The best order of 8 unequal ions in a linear harmonic trap

8 classical particles move on the x axis: 4 of kind A (charge q = 1, trap energy 0.5x²) and 4 of kind B (charge q = 2, trap energy 1.5x²). A pair at distance r adds qq′/r. Find the order in the ground state, and enclose its energy E₀.

Bounds, including the cost of other orders, are rounded outwards (lower ones down, upper ones up), and the closest rival's energy down and its slack up. Percentages come from the printed bounds.

Clusters first. Write each trap energy as kx²/2. The k total 16, so Lagrange's identity bounds the trap energy below by Σ_pairs kk′r²/32, and each pair can be minimized alone.
pair | number | energy | best r | minimum
AA | 6 | (1/32)r² + 1/r | 2.52 | 0.5953
AB | 16 | (3/32)r² + 2/r | 2.201 | 1.3628
BB | 6 | (9/32)r² + 4/r | 1.923 | 3.1201
So E₀ ≥ 44.09. The sum of a triple's three such pair energies has the minimum (certified as below) AAA 1.992 (×4), ABA 3.496 (×24), ABB 6.282 (×24), BBB 10.444 (×4). Each pair lies in 6 triples, and dividing the total by 6 gives E₀ ≥ 47.40. The 70 clusters of 4, divided by 15, give 50.23. The 56 clusters of 5, divided by 20, give 52.66.

In a fixed order each pair energy is convex in x′ − x, so it lies above its tangent at trial positions, a constant force qq′/r². The particles then decouple. With G the net force on one from the others, minimizing kx²/2 − Gx gives E ≥ E_trial − Σ (kx − G)²/(2k) for that whole order. Take AABBBBAA at −2.98, −2.19, −1.31, −0.43, 0.43, 1.31, 2.19, 2.98. For each later particle, a row gives the distance, the pair energy and the force on that particle.
A₁ | 0.79, 1.2658, 1.602 | 1.67, 1.1976, 0.717 | 2.55, 0.7843, 0.308 | 3.41, 0.5865, 0.172 | 4.29, 0.4662, 0.109 | 5.17, 0.1934, 0.037 | 5.96, 0.1678, 0.028
A₂ | 0.88, 2.2727, 2.583 | 1.76, 1.1364, 0.646 | 2.62, 0.7634, 0.291 | 3.5, 0.5714, 0.163 | 4.38, 0.2283, 0.052 | 5.17, 0.1934, 0.037
B₃ | 0.88, 4.5455, 5.165 | 1.74, 2.2989, 1.321 | 2.62, 1.5267, 0.583 | 3.5, 0.5714, 0.163 | 4.29, 0.4662, 0.109
B₄ | 0.86, 4.6512, 5.408 | 1.74, 2.2989, 1.321 | 2.62, 0.7634, 0.291 | 3.41, 0.5865, 0.172
B₅ | 0.88, 4.5455, 5.165 | 1.76, 1.1364, 0.646 | 2.55, 0.7843, 0.308
B₆ | 0.88, 2.2727, 2.583 | 1.67, 1.1976, 0.717
A₇ | 0.79, 1.2658, 1.602
particle | G | kx | slack
A₁ | −2.973 | −2.98 | 2.5×10⁻⁵
A₂ | −2.17 | −2.19 | 0.00020
B₃ | −4.041 | −3.93 | 0.0021
B₄ | −1.073 | −1.29 | 0.0078
B₅ | 1.073 | 1.29 | 0.0078
B₆ | 4.041 | 3.93 | 0.0021
A₇ | 2.17 | 2.19 | 0.00020
A₈ | 2.973 | 2.98 | 2.5×10⁻⁵
The rows' pair energies sum to 4.6616 + 5.1656 + 9.4087 + 8.3 + 6.4662 + 3.4703 + 1.2658, and the trap adds 19.3795. The minimum for AABBBBAA is therefore in [58.097, 58.118].

trial for AABBBBAA | lower | upper | gap/E₀
equal spacing 0.9 from −3.15, matched to the equilibrium | 57.61 | 58.26 | 1.1%
equilibrium rounded to 0.1 | 57.74 | 58.15 | 0.71%
equilibrium rounded to 0.01 | 58.097 | 58.118 | 0.036%
equilibrium rounded to 0.001 | 58.11601 | 58.11635 | 0.00059%
Measured from the final upper bound, the cluster bounds leave 24%, 18%, 14% and 9.4%.

The closest rival, AAABBBBA, taken at −3.12, −2.36, −1.71, −0.93, −0.08, 0.78, 1.71, 2.77, has the unbalanced forces 0.006, 8×10⁻⁵, −0.004, −0.152, 0.227, −0.037, −0.085, 0.024, so it can't go below its energy less its slack, 58.670 − 0.015 = 58.655. Certifying all 38 orders (up to reflection) at their equilibria, in interval arithmetic, took 0.08 s. The table has the lowest 14 and the highest two.
rank | order | spacings | E, at least
1 | AABBBBAA | 0.79, 0.88, 0.89, 0.85, 0.89, 0.88, 0.79 | 58.11632
2 | AAABBBBA | 0.76, 0.65, 0.78, 0.86, 0.85, 0.93, 1.07 | 58.668
3 | AABBBABA | 0.79, 0.87, 0.88, 0.84, 0.71, 0.72, 1.04 | 59.18
4 | AABABBBA | 0.78, 0.86, 0.69, 0.68, 0.84, 0.92, 1.06 | 59.39
5 | AABBABBA | 0.79, 0.87, 0.87, 0.67, 0.67, 0.91, 1.06 | 59.54
6 | AAABBBAB | 0.76, 0.65, 0.78, 0.85, 0.84, 0.74, 0.75 | 60.22
7 | ABABBABA | 1.04, 0.71, 0.70, 0.83, 0.70, 0.71, 1.04 | 60.26
8 | AAAABBBB | 0.74, 0.62, 0.58, 0.72, 0.84, 0.86, 0.98 | 60.40
9 | ABAABBBA | 1.03, 0.69, 0.53, 0.67, 0.84, 0.92, 1.06 | 60.53
10 | ABABABBA | 1.04, 0.71, 0.70, 0.66, 0.66, 0.91, 1.06 | 60.63
11 | AAABBABB | 0.76, 0.65, 0.77, 0.84, 0.67, 0.67, 0.96 | 60.80
12 | AABBBAAB | 0.79, 0.87, 0.88, 0.83, 0.69, 0.55, 0.73 | 60.81
13 | AAABABBB | 0.75, 0.64, 0.76, 0.67, 0.67, 0.85, 0.98 | 60.84
14 | AABABBAB | 0.78, 0.86, 0.68, 0.68, 0.83, 0.74, 0.75 | 60.95
37 | BABAAABB | 0.73, 0.71, 0.63, 0.49, 0.49, 0.64, 0.94 | 64.96
38 | BBAAAABB | 0.94, 0.63, 0.48, 0.48, 0.48, 0.63, 0.94 | 65.67
The first equilibrium's energy is at most 58.11633. So 58.11632 ≤ E₀ ≤ 58.11633, and the ground state is AABBBBAA. Any inequivalent order costs at least 0.55 more, about 0.95% of E₀.